Sum-rule bounds on the Van Vleck susceptibility of FCP

FCP is linear, in the order F–C–P along z. It has F–C = 1.28 Å and C–P = 1.55 Å. Ĥ is the Coulomb Hamiltonian of 6 electrons (24 more are frozen) in 6 orbitals: 9σ² 3π⁴ of Hartree–Fock (RHF) in aug-cc-pVDZ, and the 3 virtual combinations spanning their coupled response to a magnetic field along x. Its rounded integrals define a finite-basis problem, not the continuum one. Energies are in Eh, with totals counted from E(RHF) = −477.975 Eh. The Fock levels are 9σ −0.524 (85% on P), 3π −0.385 (53% on P), v₁ 0.103, v₂ 0.300 and v₃ 0.497. Percentages are uncertified weights of orbitals on atoms and, below, of vectors in excitations i → a of the RHF determinant (only the largest are listed).

ψ is the lowest of 52 ¹A₁ states (in C₂v). An excited state n, at ω above it, has strength s = |⟨n|L_x|ψ⟩|², with the electrons' angular momentum taken about the centre of nuclear charge. Bound ξ_xx = ½Σs/ω in atomic units, from the sums m_k = Σsωᵏ, which are expectation values in ψ, and a sharp floor under ω. Bounds are rounded outwards. Widths are taken from the printed bounds; other table entries, intermediate steps and diagnostics use unrounded values.

L_x takes ψ into 43 excited ¹B₂ states, as 45% 9σ → v₁, 33% 3π → v₂ and 19% 3π → v₃. The lowest (80% 9σ → v₁) has ω ≥ Δ = 0.361. Both ψ and Δ come from an untimed diagonalization, and are then verified. The sums are m₀ = 6.72703, m₁ = 3.55141, m₂ = 1.96509 and m₃ = 1.13697. Putting every ω at Δ gives Unsöld's ξ_xx ≤ ½m₀/Δ = 3.3635/0.361 ≈ 9.32. The mean is a₁ = m₁/m₀ = 0.52793, so by convexity ξ_xx ≥ 3.3635/0.52793 ≈ 6.37. With the variance b₁² = m₂/m₀ − a₁² ≈ 0.01341, the worst case is a 2×2 matrix with elements a₁, b₁ and a* that has one level at Δ. That needs a* = 0.361 + 0.01341/(0.52793 − 0.361) ≈ 0.4413, so ξ_xx ≤ 3.3635/(0.52793 − 0.01341/0.4413) ≈ 6.77. From m₃ the true element is a₂ ≈ 0.5758, and 3.3635/(0.52793 − 0.01341/0.5758) ≈ 6.665 is a lower bound again. In general the sums through m_2k fix k Lanczos steps, and ξ_xx = ½m₀/(a₁ − b₁²/(a₂ − b₂²/…)). As the derivatives of 1/ω alternate in sign, this is too low when cut off after a_k (Gauss), and too high when closed by the a* that puts a pole at Δ (Radau):
k | a_k | b_k | a* | ξ_xx ≥ | ≤ | width/middle
1 | 0.5279 | 0.1158 | 0.4413 | 6.37 | 6.77 | 6.1%
2 | 0.5758 | 0.1864 | 0.6195 | 6.665 | 6.699 | 0.51%
3 | 1.067 | 0.4007 | 0.7197 | 6.6835 | 6.6889 | 0.081%
4 | 1.015 | 0.4670 | 1.098 | 6.6870 | 6.6881 | 0.016%

The 4 steps take 0.1 ms. At k = 2, Gauss puts the rounded strengths 4.044 at 0.434 and 2.683 at 0.670, and Radau 1.617 at 0.361, 4.575 at 0.554 and 0.535 at 0.808. The uncertified spectrum's main lines are 1.10 at 0.361 (80% 9σ → v₁), 2.90 at 0.471 (85% 3π → v₂) and 2.65 at 0.651 (84% 3π → v₃). Radau's pole at Δ gives 33% of its bound, and the real level 23% of ξ_xx. The upper side has 31% of the unrounded slack.

For comparison, coupled Hartree–Fock with all electrons and all of aug-cc-pVDZ gives ξ_xx = 24.8 (uncertified).

Changing C–P from 1.55 Å, with new orbitals:
C–P | Δ | m₀ | a₁ | b₁ | ξ_xx at k = 1 | at k = 4
1.30 Å | 0.380 | 6.830 | 0.5704 | 0.157 | [5.98, 6.54] | [6.43962, 6.44026]
1.80 Å | 0.345 | 7.052 | 0.4982 | 0.0922 | [7.07, 7.40] | [7.3189, 7.3201]

So ξ_xx rises at each step from 1.30 Å to 1.80 Å.